Cluster expansion of a lattice gas on the chain: how to share the energy among clusters

The infinite chain has a site at every integer x, and R is the distance between two sites. Each site has an occupation n = 0 or 1, and H = Σ V nᵢnⱼ + Σ W nᵢnⱼnₖ + Σ Y nᵢnⱼnₖnₗ − Σ μ nᵢ, counting each pair once, with couplings labelled by symmetry class. W₁ acts on every image of the straight row 0, 1, 2 (1 per site). W₂ acts on every image of the straight row 0, 1, 3 (2 per site). W₃ acts on every image of the straight row −2, 0, 2 (1 per site). Y acts on every image of the straight row −1, 0, 1, 2 (1 per site).

class | R² | example | pairs per site
1 | 1 | 0 to 1 | 1
2 | 4 | 0 to 2 | 1

Bound the ground-state energy per site, E₀, for (V₁, V₂, W₁, W₂, W₃, Y, μ) = (5, 1, 1, 1, −1, −1, 7), (10, 1, −1, −1, 1, 1, 3) and (6, 1, 1, −2, −1, 1, 8).

Lower bounds given as decimals are rounded down. Gaps come from the printed bounds.

With spatial averages θ = ⟨n⟩, P = ⟨nᵢnⱼ⟩, T = ⟨nᵢnⱼnₖ⟩ and U = ⟨nᵢnⱼnₖnₗ⟩, the energy per site is E = V₁P₁ + V₂P₂ + W₁T₁ + 2W₂T₂ + W₃T₃ + YU − μθ. If a cluster's energy ε averages to E over its symmetry images, then E₀ ≥ min ε. Equal shares divide each coefficient by the number of such terms in the cluster. Optimized shares, from a linear program, move weight between terms that are congruent under the lattice's symmetries. Consistent marginals also allow differences of congruent products that are not in H, which average to zero too. Every bound is checked exactly on all states. The clusters need not be nested, and a site's letter also stands for its value.

sites | cluster | terms in θ, P₁, P₂, T₁, T₂, T₃, U | states up to symmetry
5 | a at −1, b at 0, c at 1, d at 2, e at 3 | 5, 4, 3, 3, 4, 1, 2 | 20
7 | a at −2, b at −1, c at 0, d at 1, e at 2, f at 3, g at 4 | 7, 6, 5, 5, 8, 3, 4 | 72
9 | a at −3, b at −2, c at −1, d at 0, e at 1, f at 2, g at 3, k at 4, l at 5 | 9, 8, 7, 7, 12, 5, 6 | 272
11 | a at −4, b at −3, c at −2, d at −1, e at 0, f at 1, g at 2, k at 3, l at 4, m at 5, o at 6 | 11, 10, 9, 9, 16, 7, 8 | 1056

The 5-site cluster can be checked by hand. The table below lists its states up to symmetry, with their sums of the terms in θ, P₁, P₂, T₁, T₂, T₃, U, and their energies.
For (5, 1, 1, 1, −1, −1, 7), equal shares for (θ, P₁, P₂, T₁, T₂, T₃, U) are (−7/5, 5/4, 1/3, 1/3, 1/2, −1, −1/2), which gives ε₁ ≥ −68/15. Adding (31/60)(a + e) − (31/60)(b + d), which averages to 0, gives ε₁′ ≥ −7/2.
For (10, 1, −1, −1, 1, 1, 3), equal shares are (−3/5, 5/2, 1/3, −1/3, −1/2, 1, 1/2), which gives ε₂ ≥ −6/5. Adding (4/15)(a + e) − (1/15)(b + d) − (2/5)c, which averages to 0, gives ε₂′ ≥ −1.
For (6, 1, 1, −2, −1, 1, 8), equal shares are (−8/5, 3/2, 1/3, 1/3, −1, −1, 1/2), which gives ε₃ ≥ −77/15. Adding (2/5)(a + e) − (2/5)(b + d) + (11/30)(ab + de) − (11/30)(bc + cd), which averages to 0, gives ε₃′ ≥ −13/3.

abcde | sums of its terms | 60ε₁ | 60ε₁′ | 30ε₂ | 6ε₂′ | 30ε₃ | 30ε₃′
00000 | 0, 0, 0, 0, 0, 0, 0 | 0 | 0 | 0 | 0 | 0 | 0
00001 | 1, 0, 0, 0, 0, 0, 0 | −84 | −53 | −18 | −2 | −48 | −36
00010 | 1, 0, 0, 0, 0, 0, 0 | −84 | −115 | −18 | −4 | −48 | −60
00011 | 2, 1, 0, 0, 0, 0, 0 | −93 | −93 | 39 | 9 | −51 | −40
00100 | 1, 0, 0, 0, 0, 0, 0 | −84 | −84 | −18 | −6 | −48 | −48
00101 | 2, 0, 1, 0, 0, 0, 0 | −148 | −117 | −26 | −6 | −86 | −74
00110 | 2, 1, 0, 0, 0, 0, 0 | −93 | −124 | 39 | 5 | −51 | −74
00111 | 3, 2, 1, 1, 0, 0, 0 | −62 | −62 | 96 | 18 | −34 | −34
01001 | 2, 0, 0, 0, 0, 0, 0 | −168 | −168 | −36 | −6 | −96 | −96
01010 | 2, 0, 1, 0, 0, 0, 0 | −148 | −210 | −26 | −6 | −86 | −110
01011 | 3, 1, 1, 0, 1, 0, 0 | −127 | −158 | 16 | 4 | −119 | −120
01101 | 3, 1, 1, 0, 1, 0, 0 | −127 | −127 | 16 | 2 | −119 | −130
01110 | 3, 2, 1, 1, 0, 0, 0 | −62 | −124 | 96 | 16 | −34 | −80
01111 | 4, 3, 2, 2, 2, 0, 1 | −1 | −32 | 138 | 26 | −62 | −85
10001 | 2, 0, 0, 0, 0, 0, 0 | −168 | −106 | −36 | −4 | −96 | −72
10011 | 3, 1, 0, 0, 0, 0, 0 | −177 | −146 | 21 | 7 | −99 | −76
10101 | 3, 0, 2, 0, 0, 1, 0 | −272 | −210 | −4 | 0 | −154 | −130
10111 | 4, 2, 2, 1, 1, 1, 0 | −156 | −125 | 103 | 21 | −132 | −120
11011 | 4, 2, 1, 0, 2, 0, 0 | −106 | −106 | 58 | 14 | −152 | −130
11111 | 5, 4, 3, 3, 4, 1, 2 | 0 | 0 | 210 | 42 | −120 | −120

For (5, 1, 1, 1, −1, −1, 7), take particles only where x ≡ 0 mod 2 (2-site cell). Its moments (θ, P₁, P₂, T₁, T₂, T₃, U) are (1/2, 0, 1/2, 0, 0, 1/2, 0), so E₀ ≤ −7/2. The table gives a lowest state of each cluster under equal shares, and its lower bounds. Gaps, in brackets, are relative to the ordering energy (a uniformly random configuration’s energy minus this one’s), −29/16 + 7/2 = 27/16. Consistent marginals gain nothing over optimized shares on these clusters.

sites | lowest state | equal | optimized
5 | 10101 | −68/15 (61%) | −7/2
7 | 1010101 | −61/15 (34%) | −7/2
9 | 101010101 | −3.918 (25%) | −7/2
11 | 10101010101 | −3.835 (20%) | −7/2

So E₀ = −7/2. On 5 sites equal shares pick 10101, which, averaged over the cluster's symmetries, gives ⟨b⟩ = 0 but ⟨a⟩ = 1, although these are congruent.

For (10, 1, −1, −1, 1, 1, 3), take particles only where x ≡ 0 mod 3 (3-site cell). Its moments are (1/3, 0, 0, 0, 0, 0, 0), so E₀ ≤ −1. Gaps, in brackets, are relative to the ordering energy, 17/16 + 1 = 33/16. Consistent marginals gain nothing over optimized shares on these clusters.

sites | lowest state | equal | optimized
5 | 01001 | −6/5 (9.7%) | −1
7 | 1001001 | −9/7 (14%) | −1
9 | 100100101 | −25/21 (9.2%) | −1
11 | 10010100101 | −113/99 (6.9%) | −1

So E₀ = −1. On 5 sites equal shares pick 01001, which gives ⟨c⟩ = 0 but ⟨a⟩ = 1/2.

For (6, 1, 1, −2, −1, 1, 8), take vacancies only where x ≡ 0 mod 3 (3-site cell). Its moments are (2/3, 1/3, 1/3, 0, 1/3, 0, 0), so E₀ ≤ −13/3. Gaps, in brackets, are relative to the ordering energy, −43/16 + 13/3 = 79/48. Consistent marginals gain nothing over optimized shares on these clusters.

sites | lowest state | equal | optimized
5 | 10101 | −77/15 (49%) | −13/3
7 | 1011011 | −337/70 (29%) | −13/3
9 | 101101101 | −199/42 (25%) | −13/3
11 | 10101101101 | −4.590 (16%) | −13/3

So E₀ = −13/3.

The linear programs for the two largest clusters took 0.2 s on 9 sites and 1 s on 11 sites.